The best order of 5 unequal parallel dipoles in a linear harmonic trap

5 classical particles move on the x axis: 1 of kind A (moment q = 2, trap energy x²), 2 of kind B (moment q = 3, trap energy 1.5x²), 1 of kind C (moment q = 6, trap energy 3x²) and 1 of kind D (moment q = 9, trap energy 4.5x²). A pair at distance r adds qq′/r³. Find the order in the ground state, and enclose its energy E₀.

Bounds, including the cost of other orders, are rounded outwards (lower ones down, upper ones up), and the closest rival's energy down and its slack up. Percentages come from the printed bounds.

Clusters first. Write each trap energy as kx²/2. The k total 23, so Lagrange's identity bounds the trap energy below by Σ_pairs kk′r²/46, and each pair can be minimized alone.
pair | number | energy | best r | minimum
AB | 2 | (3/23)r² + 6/r³ | 2.332 | 1.1824
AC | 1 | (6/23)r² + 12/r³ | 2.332 | 2.3649
AD | 1 | (9/23)r² + 18/r³ | 2.332 | 3.5473
BB | 1 | (9/46)r² + 9/r³ | 2.332 | 1.7737
BC | 2 | (9/23)r² + 18/r³ | 2.332 | 3.5473
BD | 2 | (27/46)r² + 27/r³ | 2.332 | 5.3210
CD | 1 | (27/23)r² + 54/r³ | 2.332 | 10.6420
So E₀ ≥ 38.42. The sum of a triple's three such pair energies has the minimum (certified as below) ABB 5.338 (×1), ACB 8.488 (×2), ADB 11.530 (×2), ADC 19.325 (×1), BCB 10.887 (×1), BDB 14.579 (×1), BDC 23.562 (×2). Each pair lies in 3 triples, and dividing the total by 3 gives E₀ ≥ 45.76. The 5 clusters of 4, divided by 3, give 54.11.

In a fixed order each pair energy is convex in x′ − x, so it lies above its tangent at trial positions, a constant force 3qq′/r⁴. The particles then decouple. With G the net force on one from the others, minimizing kx²/2 − Gx gives E ≥ E_trial − Σ (kx − G)²/(2k) for that whole order. Take ABDCB at −3.38, −2.06, −0.44, 1.35, 2.95. For each later particle, a row gives the distance, the pair energy and the force on that particle.
A₁ | 1.32, 2.60873, 5.929 | 2.94, 0.70832, 0.723 | 4.73, 0.1134, 0.072 | 6.33, 0.02366, 0.011
B₂ | 1.62, 6.35066, 11.76 | 3.41, 0.45395, 0.399 | 5.01, 0.07157, 0.043
D₃ | 1.79, 9.41531, 15.78 | 3.39, 0.69305, 0.613
C₄ | 1.6, 4.39453, 8.24
particle | G | kx | slack
A₁ | −6.735 | −6.76 | 0.000156
B₂ | −6.273 | −6.18 | 0.00144
D₃ | −3.91 | −3.96 | 0.000139
C₄ | 8.011 | 8.1 | 0.000660
B₅ | 8.907 | 8.85 | 0.000542
The rows' pair energies sum to 3.45411 + 6.87618 + 10.10836 + 4.39453, and the trap adds 37.18225. The minimum for ABDCB is therefore in [62.0124, 62.0155].

trial for ABDCB | lower | upper | gap/E₀
equal spacing 1.6 from −3.5, matched to the equilibrium | 44 | 64 | 32%
equilibrium rounded to 0.1 | 56.1 | 62.4 | 10%
equilibrium rounded to 0.01 | 62.0124 | 62.0155 | 0.0050%
equilibrium rounded to 0.001 | 62.01508 | 62.01522 | 0.00023%
Measured from the final upper bound, the cluster bounds leave 38%, 26% and 13%.

The closest rival, ACDBB, taken at −3.2, −1.63, 0.18, 1.76, 3.11, has the unbalanced forces 0.02, 0.095, −0.209, 0.027, 0.016, so it can't go below its energy less its slack, 62.465 − 0.004 = 62.461. Certifying all 30 orders (up to reflection) at their equilibria, in interval arithmetic, took 0.04 s. The table has the lowest 14 and the highest two.
rank | order | spacings | E, at least
1 | ABDCB | 1.32, 1.62, 1.79, 1.60 | 62.01520
2 | ACDBB | 1.57, 1.81, 1.58, 1.35 | 62.465
3 | ABCDB | 1.30, 1.46, 1.77, 1.78 | 62.871
4 | BADCB | 1.23, 1.48, 1.79, 1.60 | 63.22
5 | ADCBB | 1.74, 1.77, 1.42, 1.34 | 64.02
6 | BACDB | 1.22, 1.33, 1.76, 1.78 | 64.21
7 | ACBDB | 1.55, 1.39, 1.51, 1.77 | 64.74
8 | ADBCB | 1.73, 1.50, 1.37, 1.58 | 65.36
9 | ABDBC | 1.31, 1.61, 1.52, 1.44 | 65.48
10 | ABBDC | 1.29, 1.23, 1.52, 1.87 | 65.81
11 | BCADB | 1.58, 1.26, 1.38, 1.77 | 65.86
12 | BADBC | 1.23, 1.47, 1.52, 1.44 | 66.72
13 | BBDAC | 1.34, 1.57, 1.41, 1.32 | 66.75
14 | BABDC | 1.20, 1.11, 1.51, 1.87 | 67.35
29 | CBBAD | 1.39, 1.12, 1.02, 1.35 | 77.79
30 | CBABD | 1.38, 1.02, 1.01, 1.48 | 78.19
The first equilibrium's energy is at most 62.01521. So 62.01520 ≤ E₀ ≤ 62.01521, and the ground state is ABDCB. Any inequivalent order costs at least 0.44 more, about 0.71% of E₀.